How low can the lattice energy of rigid-ion Mn₂GeO₄ be, over all crystal structures?

Ions are modelled as classical hard spheres with central point charges: Mn²⁺ of radius 0.85 Å, Ge⁴⁺ of radius 0.5 Å and O²⁻ of radius 1.4 Å. Two ions that don't overlap have the energy Z_i Z_j/r, with r in Å, so the unit is e²/(4πε₀ Å), about 14.4 eV. The radii only define a model, which needn't reproduce a real compound. Bound E₀, the infimum of the Ewald energy per formula unit over all periodic arrangements with the composition Mn₂GeO₄, at any density and with any cell.

Bounds are rounded outwards (lower ones down, upper ones up), and the separate crystals' energies up. Gaps come from the printed bounds, as does the final percentage saved, which is rounded up.

Onsager spreads each charge over its ion's surface. By Newton's theorem no pair energy changes, and the total with the self-energies Z²/(2R) is a nonnegative field energy. So E₀ ≥ −(8/0.85 + 16/0.5 + 16/1.4)/2 ≈ −(9.4118 + 32 + 11.4286)/2 ≥ −26.5. Shells of like sign may overlap, since that only lowers their repulsion. So the cations' shells can grow by δ if the anions' shrink by δ. The best δ solves 8/(0.85 + δ)² + 16/(0.5 + δ)² = 16/(1.4 − δ)², and δ = 0.51 gives E₀ ≥ −(8/1.36 + 16/1.01 + 16/0.89)/2 ≈ −(5.8824 + 15.8416 + 17.9775)/2 ≥ −19.86.

The contact distances are Mn–Mn 1.7, Mn–Ge 1.35, Mn–O 2.25, Ge–Ge 1, Ge–O 1.9, O–O 2.8, and the radius ratios are 0.61 and 0.36. Each structure type (or its antitype) below has its free parameters tuned within a range and is shrunk until ions touch. Only the nearest shells are listed.
type | O around Mn | O around Ge | touching, to 0.5% | volume (Å³) | E, at most
spinel | 6 at 2.25, 6 at 3.86 | 4 at 1.90, 12 at 3.70 | Mn–O, Ge–O | 89.0 | −15.58
K₂NiF₄ (c/a = 2.96) | 1 at 2.25, 4 at 2.56 | 6 at 1.98, 16 at 4.43 | Mn–O, O–O | 91.9 | −15.34
The first is Fd-3m (origin choice 1) with a = 8.928, Ge at (0, 0, 0), Mn at (5/8, 5/8, 5/8), O at (0.373, 0.373, 0.373). Separate crystals, 2 MnO (rock salt type, −3.106 each) + GeO₂ (rutile type, −9.611), give −15.82, which is lower.
The spinel type lies 4.28 above the better smearing bound. No shells overlap in it, so all of that is field energy.

More generally, replace each pair energy by a smooth h_ij(r) that is no larger beyond contact. If the matrix of Fourier transforms ĥ_ij(k) is positive semidefinite, the sum of h over all pairs and self-pairs is a sum of squares over k, so E₀ ≥ −[2h_MnMn(0) + h_GeGe(0) + 4h_OO(0)]/2. A semidefinite program takes h_ij as a Gaussian-smoothed pair energy plus a polynomial in r² times a Gaussian, and interval arithmetic verifies it. Its dual is the relaxed optimum, a set of neighbour shells (uncertified, and counted only above 0.02 neighbours) that no crystal need have. Gaps are relative to the best lattice energy found.
method | O touching Mn | O touching Ge | h_MnMn(0), h_GeGe(0), h_OO(0) | lower bound | gap | seconds (per Gaussian width)
ionic radii | – | – | 4.706, 32.000, 2.857 | −26.5 | 68% | –
shifted radii | – | – | 2.9412, 15.8416, 4.4944 | −19.86 | 26% | –
degree 3 | 4.27 | 9.65 | 2.396, 12.031, 4.521 | −17.46 | 10% | 1.8
degree 7 | 3.84 | 8.57 | 2.307, 11.626, 4.424 | −16.97 | 7.3% | 1.8
degree 15 | 3.86 | 8.4 | 2.320, 11.683, 4.378 | −16.92 | 7.0% | 3.8
degree 23 | 3.86 | 8.4 | 2.320, 11.682, 4.378 | −16.92 | 7.0% | 7.0
So −16.92 ≤ E₀ ≤ −15.82.

nearest shells | relaxed optimum | spinel type
Mn around Mn | 7.5 at 3.73, 13.4 at 6.72 | 6 at 3.16, 12 at 5.47
Ge around Mn | 2.3 at 3.39, 8.08 at 5.52 | 6 at 3.70, 8 at 5.80
O around Mn | 3.86 at 2.25, 6.51 at 3.86 | 6 at 2.25, 6 at 3.86
Ge around Ge | 10.3 at 3.05, 2.25 at 3.72 | 4 at 3.87, 12 at 6.31
O around Ge | 8.4 at 1.90, 19 at 3.49 | 4 at 1.90, 12 at 3.70
O around O | 12.4 at 2.80, 10.3 at 4.22 | 3 at 3.11, 6 at 3.16
Without the hard cores between like charges, the bound falls to −17.74, and the optimum has O–O pairs at 2.35.

So forming Mn₂GeO₄ from the separate crystals above can save at most 7.0% of their lattice energy.